Cutting a 16-site piece of the square lattice into fragments: lower bounds in the Hubbard model

The sites, with one orbital each, lie on a square grid:

 1   2   3   4   5   6   7
 8   9  10  11      12  13
        14  15
        16

The 20 nearest-neighbour bonds are 1–2–…–7, 8–9–10–11, 12–13, 14–15, 1–8, 2–9, 3–10, 4–11, 6–12, 7–13, 10–14, 11–15 and 14–16. The Hamiltonian is H = −t Σ hᵢⱼ + Σ εᵢnᵢ + U Σ nᵢ↑nᵢ↓, where hᵢⱼ = Σσ (c†ᵢσ cⱼσ + h.c.) hops along a bond. Here t = 1 and U = 8, so energies are in units of t. The site energy εᵢ is −1 on site 5, and 0 elsewhere.

We bound E₀, the lowest energy of this finite lattice model with eight electrons, using interacting pieces of at most six sites.

Bounds are rounded outwards (lower ones down, upper ones up, after a tiny safety margin that can shift even round values), unless marked “about”. Gaps and percentages come from the printed numbers.

From above, the best determinant found, with Sᶻ = 1, gives −11.601 and a matrix-product state of bond dimension 200 gives E₀ ≤ −13.939, with a hopping energy of −14.4. For a lower bound, put xᵢ = nᵢ − 1 and qᵢ = xᵢ²/2. Since Σxᵢ = −8, the on-site terms equal 8Σqᵢ − x₅ − 33, and any multiple μ(Σxᵢ + 8) can be subtracted. If H is cut into pieces, E₀ is at least the sum of their lowest eigenvalues, each taken over all electron numbers N and spins S (Anderson's bound).

Start with the bonds. Each term is shared equally among those of the 20 pieces that contain it. Here μ = −4.8, which leaves a constant of 5.4. Like pieces share a row.

piece | how many | N, S | energy ≥
−h₁₂ + 4q₁ + (8/3)q₂ + 2.4x₁ + 1.6x₂ | 6 | 1, 1/2 | −1.336
−h₁₈ + 4(q₁ + q₈) + 2.4(x₁ + x₈) | 3 | 1, 1/2 | −1.401
−h₂₃ + (8/3)(q₂ + q₃) + 1.6(x₂ + x₃) | 4 | 1, 1/2 | −1.267
−h₃,₁₀ + (8/3)q₃ + 2q₁₀ + 1.6x₃ + 1.2x₁₀ | 4 | 1, 1/2 | −1.234
−h₄₅ + (8/3)q₄ + 4q₅ + 1.6x₄ + 1.9x₅ | 2 | 1, 1/2 | −1.101
−h₁₄,₁₆ + (8/3)q₁₄ + 8q₁₆ + 1.6x₁₄ + 4.8x₁₆ | 1 | 1, 1/2 | −1.569

So E₀ ≥ 5.4 − 6×1.336 − 3×1.401 − 4×1.267 − 4×1.234 − 2×1.101 − 1.569 = −20.594. The pieces' ground states disagree: ⟨q₁₄⟩ is 0.186 in {14, 16} but 0.258 in {10, 14} (the symmetry-averaged trial state has 0.239). Moving a little of a term to the piece where it contributes the higher energy raises the sum.

The next table tunes the shares, then adds a free-electron piece that spans the whole graph (its minimum is −Σ|one-electron levels|), and then lets overlapping pieces trade terms Sᵢ·Sⱼ, xᵢxⱼ and longer hops that cancel in the sum. Each entry has its own tuned μ. A piece that lies inside a larger one is dropped. A linking piece is a bond that those rings miss, with its neighbours if that makes at most six.

pieces | how many | sites in each | equal | tuned | free piece | trades | gap/hopping energy | seconds
bonds | 20 | 2 | −20.57 | −20.51 | −17.33 | −17.33 | 24% | 2.5
stars (a site and its neighbours) | 15 | 3–5 | −18.11 | −16.55 | −16.12 | −15.28 | 9.3% | 6.1
connected triples | 34 | 3 | −18.43 | −17.56 | −16.45 | −15.91 | 14% | 13
squares with linking pieces | 8 | 4–5 | −17.16 | −16.68 | −15.95 | −15.64 | 12% | 5.3
connected sets of four | 55 | 4 | −18.14 | −16.83 | −16.14 | −15.16 | 8.5% | 100
fused squares (joined in pairs where they share a bond) with linking pieces | 7 | 4–6 | −15.69 | −14.94 | −14.94 | −14.76 | 5.7% | 13

For the fused squares with linking pieces, the three steps remove 43%, 0% and 10% of the equal shares' gap. The connected sets of four end above the squares with linking pieces, although the latter have up to five sites. Without the free piece, the tuned bonds do worse than simply dropping U, which gives about −17.60.

Here is a whole certificate on the fused squares with linking pieces, with the shares from the column “tuned” rounded. Here μ = −4.5, which leaves a constant of 3. A piece's slack is its mean in the trial state less its bound.

piece | copies | N, S | energy ≥ | slack
−(h₁₂ + h₁₈ + h₈₉) − 0.7h₂₃ − 0.85h₂₉ − 0.15h₃,₁₀ − 0.75h₉,₁₀ + 8(q₁ + q₈) + 6.95q₂ + 1.85q₃ + 7.1q₉ + 1.55q₁₀ + 4.5(x₁ + x₈) + 3.9x₂ + 0.95x₃ + 3.95x₉ + 0.85x₁₀ | 1 | 3, 1/2 | −4.666 | 0.108
−0.3h₂₃ − 0.15(h₂₉ + h₃,₁₀ + h₄,₁₁) − 0.55h₃₄ − 0.25(h₉,₁₀ + h₁₀,₁₁) + 1.05q₂ + 3.4q₃ + 1.65q₄ + 0.9(q₉ + q₁₁) + 1.3q₁₀ + 0.6x₂ + 2.05x₃ + 0.95x₄ + 0.55x₉ + 0.7x₁₀ + 0.5x₁₁ | 1 | 3, 1/2 | −1.640 | 0.194
−0.2h₃₄ − 0.3h₄₅ − 0.1(h₄,₁₁ + h₅₆) + 0.8q₃ + 2.35q₄ + 1.65q₅ + 0.15q₆ + 0.2q₁₁ + 0.45x₃ + 1.3x₄ + 0.75x₅ + 0.1(x₆ + x₁₁) | 1 | 2, 0 | −0.601 | 0.078
−0.25h₃₄ − 0.7h₃,₁₀ − 0.75(h₄,₁₁ + h₁₀,₁₁) − 0.9h₁₀,₁₄ − h₁₁,₁₅ − 0.45h₁₄,₁₅ + 1.95q₃ + 1.8q₄ + 5.3q₁₀ + 6.9q₁₁ + 2.9q₁₄ + 4.9q₁₅ + 1.05(x₃ + x₄) + 2.95x₁₀ + 3.9x₁₁ + 1.6x₁₄ + 2.7x₁₅ | 1 | 3, 1/2 | −3.921 | 0.271
−0.7h₄₅ − 0.9(h₅₆ + h₆₇ + h₆,₁₂) + 2.2q₄ + 6.35q₅ + 7.75q₆ + 3.5(q₇ + q₁₂) + 1.2x₄ + 2.75x₅ + 4.45x₆ + 2(x₇ + x₁₂) | 1 | 2, 0 | −2.998 | 0.253
−0.1(h₆₇ + h₆,₁₂) − (h₇,₁₃ + h₁₂,₁₃) + 0.1q₆ + 4.5(q₇ + q₁₂) + 8q₁₃ − 0.05x₆ + 2.5(x₇ + x₁₂) + 4.5x₁₃ | 1 | 3, 1/2 | −2.235 | 0.047
−0.1h₁₀,₁₄ − 0.55h₁₄,₁₅ − h₁₄,₁₆ − 0.15q₁₀ + 5.1q₁₄ + 3.1q₁₅ + 8q₁₆ + 2.9x₁₄ + 1.8x₁₅ + 4.5x₁₆ | 1 | 3, 1/2 | −1.948 | 0.118

So E₀ ≥ 3 − 4.666 − 1.640 − 0.601 − 3.921 − 2.998 − 2.235 − 1.948 = −15.009. The slacks add up to 1.069, which is this certificate's gap up to rounding, and 25% of that lies in the piece on {3, 4, 10, 11, 14, 15}. The best entry in the table of all the cuts gives −14.76 ≤ E₀ ≤ −13.939.